The magnetization curve of the spin-(½, 1, ½) XX trimerized chain

Each cell n ∈ ℤ has spins aₙ, bₙ and cₙ of lengths ½, 1 and ½ (ħ = 1), and

H = H₀ − h Sᶻ_total, with H₀ = Σₙ [−(aˣₙbˣₙ + aʸₙbʸₙ) − (bˣₙcˣₙ + bʸₙcʸₙ) + cˣₙaˣₙ₊₁ + cʸₙaʸₙ₊₁].

Bound M, the ground state's Sᶻ per cell, for h ≥ 0.

Bounds on energies, M and h are rounded outwards (lower ones down, upper ones up). Widths come from the printed bounds.

Let e(h) be the ground-state energy per cell. At h = 0.2, the translates of

K = −0.25 (aˣ₁bˣ₁ + aʸ₁bʸ₁) − 0.75 (aˣ₂bˣ₂ + aʸ₂bʸ₂) − 0.75 (bˣ₁cˣ₁ + bʸ₁cʸ₁) − 0.25 (bˣ₂cˣ₂ + bʸ₂cʸ₂) + cˣ₁aˣ₂ + cʸ₁aʸ₂ − 0.05 aᶻ₁ − 0.15 aᶻ₂ − 0.1 bᶻ₁ − 0.1 bᶻ₂ − 0.15 cᶻ₁ − 0.05 cᶻ₂

add up to H. The lowest sectors of K begin at −1.392 for total Sᶻ = −1 (30 states), −1.5622 for 0 (36), −1.552 for 1 (30) and −1.432 for 2 (17). So e(0.2) ≥ −1.563.

Below, L ≤ e comes in the same way from clusters of up to ten spins, with optimized weights. These are separate certificates, which are not printed, and L(0.2) = −1.543 improves on the bound from K. A matrix-product state with ⟨H₀⟩ ≤ ε and magnetization m (both rounded safely) gives e ≤ U = ε − hm, rounded up. Reversing all spins shows that M ≥ 0 for h > 0. A ground state at h is a trial state at h′, so (h′ − h)M ≤ U(h) − L(h′), and the best h′ on each side gives the last column. A cluster certificate proves M = 2 for h > 1.281.

h | ε | m | U | L | proved M
0 | −1.5196 | 0 | −1.5196 | −1.5275 | within ±0.12
0.1 | −1.5196 | 0 | −1.5196 | −1.532 | 0 to 0.24
0.2 | −1.4915 | 0.1866 | −1.5288 | −1.543 | 0.006 to 0.42
0.3 | −1.453 | 0.3408 | −1.5552 | −1.57 | 0.12 to 0.56
0.4 | −1.4022 | 0.4861 | −1.5966 | −1.612 | 0.26 to 0.70
0.5 | −1.3393 | 0.626 | −1.6523 | −1.666 | 0.41 to 0.83
0.6 | −1.2643 | 0.7624 | −1.7217 | −1.737 | 0.55 to 0.97
0.7 | −1.1751 | 0.8996 | −1.8048 | −1.818 | 0.69 to 1.08
0.8 | −1.1017 | 1 | −1.9017 | −1.914 | 0.83 to 1.19
0.9 | −0.9813 | 1.1409 | −2.0081 | −2.02 | 0.95 to 1.31
1 | −0.8441 | 1.2852 | −2.1293 | −2.1388 | 1.09 to 1.47
1.1 | −0.6786 | 1.4427 | −2.2655 | −2.2755 | 1.26 to 1.60
1.2 | −0.4527 | 1.6387 | −2.4191 | −2.4246 | 1.43 to 1.81
1.3 | 0 | 2 | −2.6 | −2.6 | 2

The trial states stay at m ≈ 0 from h = 0 to 0.1, but with U − L up to 0.0124 there, M is held only loosely. The trial state at h = 0 has, averaged over n, ⟨aˣₙbˣₙ + aʸₙbʸₙ⟩ = 0.658, ⟨bˣₙcˣₙ + bʸₙcʸₙ⟩ = 0.658 and ⟨cˣₙaˣₙ₊₁ + cʸₙaʸₙ₊₁⟩ = −0.203.

At h = 0.1, the rows 0 and 0.2 give (−1.5275 + 1.5196)/0.1 ≤ M ≤ (−1.5196 + 1.543)/0.1. That interval depends on the cluster (a run of sites in the order a₁, b₁, c₁, a₂, …) as follows. The row a₁…c₂ beats the −1.563 of K on the same cluster, because K has simple weights in place of the optimal ones.

best of up to three clusters of each length, by the sum of both L | L(0) | L(0.2) | M(0.1) | width, as a part of saturation | time
b₁…b₂ | −1.601 | −1.628 | 0 to 1.09 | 55% | 0.04 s
a₁…b₂ | −1.554 | −1.591 | 0 to 0.72 | 36% | 0.07 s
a₁…c₂ | −1.554 | −1.559 | 0 to 0.40 | 20% | 0.2 s
a₁…a₃ | −1.539 | −1.559 | 0 to 0.40 | 20% | 0.3 s
a₁…b₃ | −1.533 | −1.553 | 0 to 0.34 | 17% | 0.9 s
a₁…c₃ | −1.532 | −1.543 | 0 to 0.24 | 12% | 0.8 s
first table (up to 10 spins) | −1.5275 | −1.543 | 0 to 0.24 | 12% | 2 s

The rounded table can't prove an exactly flat plateau, but it limits how wide one can be. A state of magnetization M has ⟨H₀⟩ ≥ L + hM for every row of the first table. To be a ground state it must lie at or below every trial energy, which is possible only between the fields listed here for chosen values of M.

M | ⟨H₀⟩ ≥ | lowest h | highest h
0 | −1.5275 | 0 | (−1.4915 + 1.5275)/0.1866 ≤ 0.20
1 | −1.114 | (−1.114 + 1.2643)/(1 − 0.7624) ≥ 0.63 | (−0.9813 + 1.114)/(1.1409 − 1) ≤ 0.95